Anticommutation bounds for Ising bonds with mixed axes in a field on a 13-site fragment of the face-centred cubic lattice

With Pauli matrices X, Y, Z on 13 sites, H is the sum of
3XᵢXⱼ on i–j = 2–7, 3–7, 5–7, 7–9, 7–11, 7–12
ZᵢZⱼ on i–j = 1–2, 1–3, 2–4, 3–6, 4–5, 5–6, 8–9, 8–11, 9–10, 10–12, 11–13, 12–13
YᵢYⱼ on i–j = 2–3, 2–5, 3–5, 9–11, 9–12, 11–12
−Zᵢ on every site
Bound its lowest eigenvalue E₀.

Bounds, including those on the stars' eigenvalues, are rounded outwards (lower ones down, upper ones up). Percentages come from the printed bounds.

The 37 terms alone give E₀ ≥ −6×3 − 31×1 = −49. If strings P anticommute in pairs, (Σ cP)² = Σ c². Split H into such groups, and add up their minima:
  3X₂X₇ + Z₂Z₄ + Y₂Y₅ ≥ −√11
  3X₃X₇ + Z₁Z₃ + Y₂Y₃ ≥ −√11
  3X₅X₇ + Z₅Z₆ + Y₃Y₅ ≥ −√11
  3X₇X₉ + Z₉Z₁₀ + Y₉Y₁₂ ≥ −√11
  3X₇X₁₁ + Z₈Z₁₁ + Y₉Y₁₁ ≥ −√11
  3X₇X₁₂ + Y₁₁Y₁₂ − Z₁₂ ≥ −√11
  the 19 terms left, one by one, ≥ −19
So E₀ ≥ −6×√11 − 19×1 ≥ −38.900.

Halving some terms between two groups does better:
  1.5X₂X₇ + Z₂Z₄ + 0.5Y₂Y₃ ≥ −√3.5
  1.5X₂X₇ + 0.5Y₂Y₅ − Z₂ ≥ −√3.5
  1.5X₃X₇ + Z₁Z₃ + 0.5Y₃Y₅ ≥ −√3.5
  1.5X₃X₇ + Z₃Z₆ + 0.5Y₂Y₃ ≥ −√3.5
  1.5X₅X₇ + Z₅Z₆ + 0.5Y₃Y₅ ≥ −√3.5
  1.5X₅X₇ + 0.5Y₂Y₅ − Z₅ ≥ −√3.5
  1.5X₇X₉ + Z₈Z₉ + 0.5Y₉Y₁₁ ≥ −√3.5
  1.5X₇X₉ + Z₉Z₁₀ + 0.5Y₉Y₁₂ ≥ −√3.5
  1.5X₇X₁₁ + Z₈Z₁₁ + 0.5Y₁₁Y₁₂ ≥ −√3.5
  1.5X₇X₁₁ + Z₁₁Z₁₃ + 0.5Y₉Y₁₁ ≥ −√3.5
  1.5X₇X₁₂ + Z₁₀Z₁₂ + 0.5Y₉Y₁₂ ≥ −√3.5
  1.5X₇X₁₂ + Z₁₂Z₁₃ + 0.5Y₁₁Y₁₂ ≥ −√3.5
  the 13 terms left, one by one, ≥ −13
So E₀ ≥ −12×√3.5 − 13×1 ≥ −35.450.

Or split H into stars, each with the field on a site and half of each of its bonds. Their lowest eigenvalues are at least −2 for {1,4,6,8,10,13}, −2.693 for {2,3,5,9,11,12} and −9.056 for {7}, so E₀ ≥ −37.214.

From above, take a stabilizer state with Z₁ = Z₄ = Z₆ = Z₈ = Z₁₀ = Z₁₃ = +1 and X₂X₇ = X₃X₇ = X₅X₇ = X₇X₉ = X₇X₁₁ = X₇X₁₂ = −1. The other 25 terms average 0, as each anticommutes with one of these (Z₁Z₂ with X₂X₇, Z₁Z₃ with X₃X₇, Z₂Z₄ with X₂X₇, Z₃Z₆ with X₃X₇, Z₄Z₅ with X₅X₇, Z₅Z₆ with X₅X₇, Z₈Z₉ with X₇X₉, Z₈Z₁₁ with X₇X₁₁, …). So E₀ ≤ −6×3 − 6×1 = −24.

A Lanczos vector on 8192 states certifies E₀ ≤ −25.42810. Relative to that upper bound, the groups are 39% off, the stars 46% and the stabilizer state 5.6%. A moment bound minimizes ⟨H⟩ requiring only ⟨O†O⟩ ≥ 0, for O in the span of 1 and:
  the 39 single Paulis (18 moments after symmetry): E₀ ≥ −34.445, 35% off
  the 37 terms, knowing only which anticommute (Lovász): E₀ ≥ −32.888, 29% off
  the terms, with their true products (45 moments): E₀ ≥ −25.768, 1.3% off
  + all strings on a site or bond (131 moments, 0.3 s): E₀ ≥ −25.443, 0.059% off
  + products of touching terms (180 moments, 1 s): E₀ ≥ −25.4332, 0.020% off
  + products of any two terms (757 moments, 98 s): E₀ ≥ −25.4282, <0.001% off

Uncertified means of each type of term:
term | Lovász | last relaxation | a ground state
XX | −0.669 | −0.926 | −0.926
ZZ | −0.705 | −0.318 | −0.318
YY | −0.235 | −0.128 | −0.128
Z | 0.844 | 0.321 | 0.321